Choosing moments to bound the energy of a seven-site cluster with 17 bonds in the attractive Hubbard model

The seven sites have one orbital each, and the 17 bonds are 1–2–…–7, 1–3, 1–4, 1–6, 1–7, 2–4, 2–6, 2–7, 3–6, 3–7, 4–7 and 5–7. The Hamiltonian is H = −Σ tᵢⱼhᵢⱼ + U Σ nᵢ↑nᵢ↓, where hᵢⱼ = Σσ (c†ᵢσ cⱼσ + h.c.) hops along a bond. The hopping tᵢⱼ is 1.5 on 5–7, and 1 on the other bonds, with U = −2.

E₀ is the lowest energy of this finite lattice model with five electrons. Which of nine families of constraints raise a lower bound on it most cheaply?

Bounds are rounded outwards (lower ones down, upper ones up). Unless stated otherwise, gaps and percentages come from the printed numbers.

The one-electron levels are −5.100, −0.759, 0, 1 (twice), 1.445 and 2.414, so five free electrons leave an open shell, with one in the orbital at 0, at a total of −11.72. With the interaction, the best determinant found gives E₀ ≤ −13.59277, and a Lanczos vector of spin 1/2 over 735 determinants gives E₀ ≤ −13.74753. Their difference, 0.15476, serves as the correlation energy.

A ground state chosen with total Sᶻ = ½ makes the matrix ⟨A†B⟩ positive semidefinite for A, B in any list of operators, and has ⟨A†(Σnᵢ − 5)⟩ = ⟨A†(Sᶻ − ½)⟩ = 0, so the least ⟨H⟩ under these conditions is a lower bound. The first list has 1, cᵢσ, nᵢ, nᵢ↑nᵢ↓, cᵢ↑cᵢ↓, the spins Sᵢ and their adjoints. Operators that lead to an impossible sector are set to annihilate the state. Averaging over the 12 permutations of the sites that preserve H leaves 110 unknown moments, and the bound is −15.71771, which up to rounding is the free value plus U for two pairs. No state has the optimal moments found. They make site 7 empty, single and double with probabilities p₀ = 0.703, p₁ = 0.000 and p₂ = 0.297, for which Cauchy–Schwarz limits √(⟨h₁₇⟩² + ⟨h₂₇⟩² + ⟨h₃₇⟩² + ⟨h₄₇⟩² + ⟨h₅₇⟩² + ⟨h₆₇⟩²) to √(8p₁)(√p₀ + √p₂) = 0.00, yet they have √(0.290² + 0.290² + 0.290² + 0.739² + 1.413² + 0.739²) = 1.83.

At site 5 the equations of motion are
  [c₅↑, H] = −c₄↑ − c₆↑ − 1.5c₇↑ − 2n₅↓c₅↑,
  [n₅↓c₅↑, H] = −2n₅↓c₅↑ − (n₅↓c₄↑ − S⁻₅c₄↓ + c†₄↓c₅↑c₅↓) − (n₅↓c₆↑ − S⁻₅c₆↓ + c†₆↓c₅↑c₅↓) − 1.5(n₅↓c₇↑ − S⁻₅c₇↓ + c†₇↓c₅↑c₅↓).
They suggest some of these nine candidates, each taken together with adjoints, spin-rotated images and i ↔ j:
- Hubbard operators: nᵢ↓cᵢ↑ on the 7 sites
- bond hops: c†ᵢσ cⱼσ′ on the 17 bonds
- spin-dressed electrons: Sᶻᵢcⱼ↑ + S⁻ᵢcⱼ↓ on the 17 bonds
- pair-dressed holes: c†ⱼ↓cᵢ↑cᵢ↓ on the 17 bonds
- electron triples: cᵢ↑cᵢ↓cⱼ↑ on the 17 bonds
- spin twists: Sᵢ×Sⱼ on the 17 bonds
- distant pair dressings: c†ₖ↓cᵢ↑cᵢ↓ on the 4 pairs i, k two bonds apart
- two-site density matrices: ρ ⪰ 0 on the 17 bonds
- three-site density matrices: ρ ⪰ 0 on the 32 connected triples

Each round tries every candidate left. The table gives the share of the remaining gap that it closes, and in brackets the moments that it adds. Of those that close at least 2% and a third of the round's largest share, the best per added moment is kept. A row ends when its family is kept. We stop after six rounds. Figures for sets whose bounds aren't printed use unrounded values.

candidate | round 1 | round 2 | round 3 | round 4 | round 5 | round 6
Hubbard operators | 86% (44)
bond hops | 86% (295) | 56% (273) | 42% (273) | 52% (269)
spin-dressed electrons | 61% (289) | 27% (304) | 33% (304) | 49% (368) | 57% (283) | 74% (363)
pair-dressed holes | 0% (234) | 45% (280) | 36% (280) | 38% (350) | 62% (242)
electron triples | 0% (279) | 0% (255) | 0% (255) | 1% (223) | 16% (150) | 21% (0)
spin twists | 0% (69) | 0% (69) | 0% (69) | 1% (69) | 10% (230) | 6% (230)
distant pair dressings | 0% (33) | 42% (45) | 42% (45)
two-site density matrices | 54% (34) | 28% (0)
three-site density matrices | 77% (1226) | 72% (1182) | 62% (1182) | 60% (1154) | 75% (960) | 73% (838)

round | added | moments | largest block | seconds for the kept set | E₀ ≥ | gap/correlation energy
1 | Hubbard operators | 154 | 14 | 0.06 | −14.02618 | 180%
2 | two-site density matrices | 154 | 14 | 0.2 | −13.94784 | 129%
3 | distant pair dressings | 199 | 15 | 0.2 | −13.86275 | 74%
4 | bond hops | 468 | 48 | 0.5 | −13.80338 | 36%
5 | pair-dressed holes | 710 | 48 | 1 | −13.76902 | 14%
6 | spin-dressed electrons | 1073 | 49 | 2.6 | −13.75314 | 3.6%

The pair-dressed holes work together with the Hubbard operators: they raise the bound by under 0.001 in round 1, but by 0.126 in round 2. Once the Hubbard operators are in, the gain from bond hops falls from 1.700 to 0.155. Leaving one family out of the final set multiplies its gap by 11 (Hubbard operators), 1.30 (two-site density matrices), 3.3 (distant pair dressings), 2.3 (bond hops), 4.3 (pair-dressed holes) and 3.8 (spin-dressed electrons).

Here are some uncertified moments of the optima found, beside the symmetry-averaged trial state's. Spin correlations are left out where the energy needn't fix them yet.

moment | round 1 | round 2 | round 6 | trial state
⟨n₁⟩ | 0.516 | 0.519 | 0.493 | 0.492
⟨n₄⟩ | 0.850 | 0.822 | 0.792 | 0.789
⟨n₅⟩ | 1.213 | 1.278 | 1.446 | 1.459
⟨n₇⟩ | 0.540 | 0.521 | 0.491 | 0.488
⟨n₁↑n₁↓⟩ | 0.130 | 0.123 | 0.089 | 0.087
⟨n₄↑n₄↓⟩ | 0.250 | 0.207 | 0.124 | 0.120
⟨n₅↑n₅↓⟩ | 0.424 | 0.490 | 0.561 | 0.566
⟨n₇↑n₇↓⟩ | 0.115 | 0.101 | 0.081 | 0.079
⟨h₁₂⟩ | 0.884 | 0.883 | 0.953 | 0.957
⟨h₁₄⟩ | 0.517 | 0.521 | 0.525 | 0.526
⟨h₁₇⟩ | 0.371 | 0.393 | 0.383 | 0.384
⟨h₄₅⟩ | 0.564 | 0.552 | 0.547 | 0.545
⟨h₄₇⟩ | 0.693 | 0.704 | 0.686 | 0.685
⟨S₁·S₂⟩ | – | – | −0.073 | −0.074
⟨S₁·S₄⟩ | – | – | −0.022 | −0.022
⟨S₁·S₇⟩ | – | – | −0.015 | −0.015
⟨S₄·S₅⟩ | – | – | −0.023 | −0.023

The mean occupations per one-electron orbital, each rounded on its own, are:

level | round 1 | round 2 | round 6 | trial state
−5.100 | 1.991 | 1.994 | 1.982 | 1.982
−0.759 | 1.694 | 1.736 | 1.929 | 1.942
0.000 | 1.100 | 1.048 | 1.006 | 1.000
1.000 | 0.074 | 0.078 | 0.016 | 0.013
1.445 | 0.043 | 0.031 | 0.018 | 0.016
2.414 | 0.025 | 0.035 | 0.032 | 0.032

With the multipliers checked in interval arithmetic, the families kept give −13.75314 ≤ E₀ ≤ −13.74753. For other values of U, here is the bracket with the first list and Hubbard operators, and the share of it that one more family closes.

U | −8 | 1 | 2 | 4 | 8 | 16
E₀ ≤ | −22.510 | −10.903 | −10.219 | −9.177 | −7.940 | −6.855
E₀ ≥ | −24.040 | −10.959 | −10.411 | −9.730 | −9.027 | −8.260
bond hops | 12% | 58% | 48% | 40% | 37% | 32%
spin-dressed electrons | 10% | 75% | 78% | 81% | 79% | 76%
pair-dressed holes | 23% | 38% | 26% | 12% | 8% | 8%
electron triples | 0% | 0% | 0% | 0% | 0.2% | <0.1%
spin twists | 0% | 0% | 0% | 0% | 0% | 0%
distant pair dressings | 21% | 25% | 20% | 14% | 10% | 9%
two-site density matrices | 14% | 14% | 15% | 21% | 30% | 35%
three-site density matrices | 50% | 63% | 62% | 63% | 65% | 69%